From DQ towards DQG, one inequality at a time: H₂CP, (7e, 7o)

The model geometry is planar C2v, with these bond lengths in Å: C–P 1.66; each C–H 1.10. Angle: H1–C–H2 115°. H is the Coulomb Hamiltonian of 7 electrons in the 7 natural orbitals of a ²B₂ CASSCF/cc-pVDZ solution, with 8 inner orbitals (6 a₁, 1 b₁, 1 b₂) kept full. This finite model is defined by its integrals in double precision, and its lower bounds say nothing about the continuum.

Orbitals (C2v labels; main atomic weights):
1 (a₁): σ(C–H); H 1s 44%, C 2s 28%
2 (b₂): σ(C–H); C 2p 56%, H 1s 40%
3 (b₁): π(C–P); P 3p 50%, C 2p 49%
4 (b₂): P 3p
5 (b₁): π*(C–P); C 2p 50%, P 3p 50%
6 (a₁): σ*(C–H); H 1s 54%, C 2s 27%
7 (b₂): σ*(C–H); H 1s 52%, C 2p 40%

The determinant Φ with occupations |2221000⟩ and unpaired spins up lies at −379.7118 hartree. E is H's lowest doublet eigenvalue, in millihartree (mEh) from there, and −E will be called the correlation energy. Starting from the DQ lower bound, how much does each short violated inequality of type G buy?

Energy bounds are rounded outwards (lower ones down, upper ones up). The gaps and percentages that follow come from the printed numbers.

⟨H⟩ is linear in the one- and two-electron density matrices (the moments), so its minimum under conditions that every state obeys is a lower bound, here certified in interval arithmetic. The minimizing moments are called the optimum. With annihilators a, occupations n = a†a and their total N, ⟨B†B⟩ ≥ 0 for any linear combination B of monomials aa (D), a†a† (Q) or a†a (G). With S_z = S = 1/2, the sum rules are ⟨X(N↑ − 4)⟩ = ⟨X(N↓ − 3)⟩ = ⟨XS₊⟩ = 0 for X = 1 or a†a.

Full CI (208 ²B₂ functions) gives a state Ψ with the leading weights |2221000⟩ 0.917, |2201200⟩ 0.047, |2211100⟩ 0.010, |1121011⟩ 0.0066, |2021002⟩ 0.0035, |0221020⟩ 0.0034 and occupations 1.980, 1.977, 1.886, 1.001, 0.115, 0.022, 0.019. Ψ proves E ≤ −72.92 and is numerically exact, so a lower bound's gap to that is its own slack. DQ gives E ≥ −285.9, a gap of 292% of the correlation energy, and DQG gives E ≥ −80.09 (9.8%, in 0.2 s). Each step below finds a few monomials that expose a violation in the last optimum, imposes the condition on all their combinations (a small block of its matrix), and minimizes again. Progress is given as a share of the way from DQ to DQG. Moments are uncertified, and those of the DQ optimum include the occupations 1.838, 1.826, 1.596, 1.004, 0.406, 0.162, 0.168.

Step 1. The optimum violates G on orbitals 1 [σ(C–H)], 4 [P 3p] and 6 [σ*(C–H)]. Take B₁ = a†₄↑a₁↓ and B₂ = a†₄↑a₆↓.
rounded mean of | Ψ | DQ
B₁†B₁ = n₁↓(1−n₄↑) = n₁↓ − n₁↓n₄↑ | 0.008 | 0.163
B₂†B₂ = (1−n₄↑)n₆↓ = n₆↓ − n₄↑n₆↓ | 0.000 | −0.019
B₁†B₂ = (1 − n₄↑)a†₁↓a₆↓ | 0.000 | −0.111
The last column's −0.019 for B₂ is already impossible, and the cross term makes it worse. For B = B₁ + 2B₂, ⟨B†B⟩ = 0.163 − 4×0.019 − 4×0.111 = −0.357, against 0.008 in Ψ. Then E ≥ −285.5, up by 0.4, and 0.2% of the way.

Step 2. The optimum violates G on orbitals 4 [P 3p] and 7 [σ*(C–H)]. For B = a†₄↑a₇↓, B†B = (1−n₄↑)n₇↓ = n₇↓ − n₄↑n₇↓ has the rounded mean 0.000 in Ψ, but −0.067 in that optimum. Then E ≥ −285.1, up by 0.4, and 0.4% of the way.

Step 3. The optimum violates G on orbitals 1 [σ(C–H)], 4 [P 3p] and 6 [σ*(C–H)]. Take B₁ = a†₆↑a₄↓ and B₂ = a†₁↑a₄↓.
rounded mean of | Ψ | after step 2
B₁†B₁ = n₄↓(1−n₆↑) = n₄↓ − n₄↓n₆↑ | 0.009 | 0.128
B₂†B₂ = (1−n₁↑)n₄↓ = n₄↓ − n₁↑n₄↓ | 0.000 | −0.011
B₁†B₂ = −n₄↓a†₁↑a₆↑ | 0.000 | −0.089
The last column's −0.011 for B₂ is already impossible, and the cross term makes it worse. For B = B₁ + 2B₂, ⟨B†B⟩ = 0.128 − 4×0.011 − 4×0.089 = −0.272, against 0.009 in Ψ. Then E ≥ −285.0, up by 0.1, and 0.4% of the way.

Step 4. The optimum violates G on orbitals 4 [P 3p] and 6 [σ*(C–H)]. For B = a†₄↓a₆↑, B†B = (1−n₄↓)n₆↑ = n₆↑ − n₄↓n₆↑ has the mean 0.011 in Ψ, but −0.048 in that optimum. Then E ≥ −284.9, up by 0.1, and 0.5% of the way.

Step 5. The optimum violates G on orbitals 5 [π*(C–P)] and 6 [σ*(C–H)]. For B = a†₅↑a₆↓, B†B = (1−n₅↑)n₆↓ = n₆↓ − n₅↑n₆↓ has the mean 0.009 in Ψ, but −0.044 in that optimum. Then E ≥ −283.6, up by 1.3, and 1.1% of the way.

Step 6. The optimum violates G on orbitals 1 [σ(C–H)], 3 [π(C–P)], 5 [π*(C–P)] and 6 [σ*(C–H)]. Take B₁ = a†₅↓a₃↓, B₂ = a†₃↑a₅↑ and B₃ = a†₁↓a₆↓.
rounded mean of | Ψ | after step 5
B₁†B₁ = n₃↓(1−n₅↓) = n₃↓ − n₃↓n₅↓ | 0.938 | 0.698
B₂†B₂ = (1−n₃↑)n₅↑ = n₅↑ − n₃↑n₅↑ | 0.053 | 0.094
B₃†B₃ = (1−n₁↓)n₆↓ = n₆↓ − n₁↓n₆↓ | 0.007 | 0.074
B₁†B₂ = a†₃↓a₅↓a†₃↑a₅↑ = a†₃↑a†₃↓a₅↓a₅↑ | −0.212 | −0.277
B₁†B₃ = a†₃↓a₅↓a†₁↓a₆↓ = −a†₁↓a†₃↓a₆↓a₅↓ | −0.007 | −0.222
B₂†B₃ = a†₅↑a₃↑a†₁↓a₆↓ = −a†₁↓a†₅↑a₆↓a₃↑ | 0.003 | −0.031
For B = B₁ + B₂ + B₃, the last column gives ⟨B†B⟩ = 0.698 + 0.094 + 0.074 − 2×0.277 − 2×0.222 − 2×0.031 = −0.194, against 0.566 in Ψ. Then E ≥ −280.3, up by 3.3, and 2.7% of the way.

Step 7. The optimum violates G on orbitals 3 [π(C–P)], 4 [P 3p] and 5 [π*(C–P)]. Take B₁ = a†₅↑a₄↓ and B₂ = a†₃↑a₄↓.
rounded mean of | Ψ | after step 6
B₁†B₁ = n₄↓(1−n₅↑) = n₄↓ − n₄↓n₅↑ | 0.001 | 0.104
B₂†B₂ = (1−n₃↑)n₄↓ = n₄↓ − n₃↑n₄↓ | 0.001 | 0.057
B₁†B₂ = −n₄↓a†₃↑a₅↑ | 0.000 | −0.163
In the last column the cross term's size exceeds the Cauchy–Schwarz limit √(0.104×0.057) = 0.077. For B = B₁ + B₂, ⟨B†B⟩ = 0.104 + 0.057 − 2×0.163 = −0.165, against 0.002 in Ψ. Then E ≥ −277.7, up by 2.6, and 4.0% of the way.

Step 8. The optimum violates G on orbitals 2 [σ(C–H)] and 4 [P 3p]. For B = a†₂↑a₄↓, B†B = (1−n₂↑)n₄↓ = n₄↓ − n₂↑n₄↓ has the rounded mean 0.000 in Ψ, but −0.055 in that optimum. Then E ≥ −277.4, up by 0.3, and 4.1% of the way.

Step 9. The optimum violates G on orbitals 3 [π(C–P)], 5 [π*(C–P)] and 6 [σ*(C–H)]. Take B₁ = a†₃↑a₆↓ and B₂ = a†₅↑a₆↓.
rounded mean of | Ψ | after step 8
B₁†B₁ = (1−n₃↑)n₆↓ = n₆↓ − n₃↑n₆↓ | 0.002 | 0.005
B₂†B₂ = (1−n₅↑)n₆↓ = n₆↓ − n₅↑n₆↓ | 0.009 | 0.000
B₁†B₂ = −n₆↓a†₅↑a₃↑ | 0.001 | 0.058
In the last column B₂ has a mean square of about zero, which by Cauchy–Schwarz leaves no room for such a cross term. For B = B₁ − B₂, ⟨B†B⟩ = 0.005 + 0.000 − 2×0.058 = −0.111, against 0.009 in Ψ. Then E ≥ −274.9, up by 2.5, and 5.3% of the way.

Step 10. The optimum violates G on orbitals 3 [π(C–P)], 4 [P 3p] and 5 [π*(C–P)]. Take B₁ = a†₄↑a₃↓ and B₂ = a†₄↑a₅↓.
rounded mean of | Ψ | after step 9
B₁†B₁ = n₃↓(1−n₄↑) = n₃↓ − n₃↓n₄↑ | 0.001 | 0.125
B₂†B₂ = (1−n₄↑)n₅↓ = n₅↓ − n₄↑n₅↓ | 0.000 | 0.058
B₁†B₂ = (1 − n₄↑)a†₃↓a₅↓ | 0.000 | −0.141
In the last column the cross term's size exceeds the Cauchy–Schwarz limit √(0.125×0.058) = 0.085. For B = B₁ + B₂, ⟨B†B⟩ = 0.125 + 0.058 − 2×0.141 = −0.099, against 0.001 in Ψ. Then E ≥ −273.7, up by 1.2, and 5.9% of the way.

Some later steps, taken in the same way:
step | type | the block's lowest eigenvalue | E ≥ | of the way | gap over −E
15 | G | −0.034 | −266.7 | 9.3% | 266%
20 | G | −0.045 | −262.7 | 11% | 260%
30 | G | −0.055 | −256.0 | 15% | 251%
40 | G | −0.017 | −248.6 | 18% | 241%

At step 10, withdrawing the block of step 1, 2, 3, 4, 5, 6, 7, 8, 9 or 10 would cost 7.8, 0.2, 0.2, 0.1, under 0.1, 6.8, 1.3, 0.1, 2.5 or 1.2 mEh. After step 40, the whole matrix still has an eigenvalue of −0.74 in G.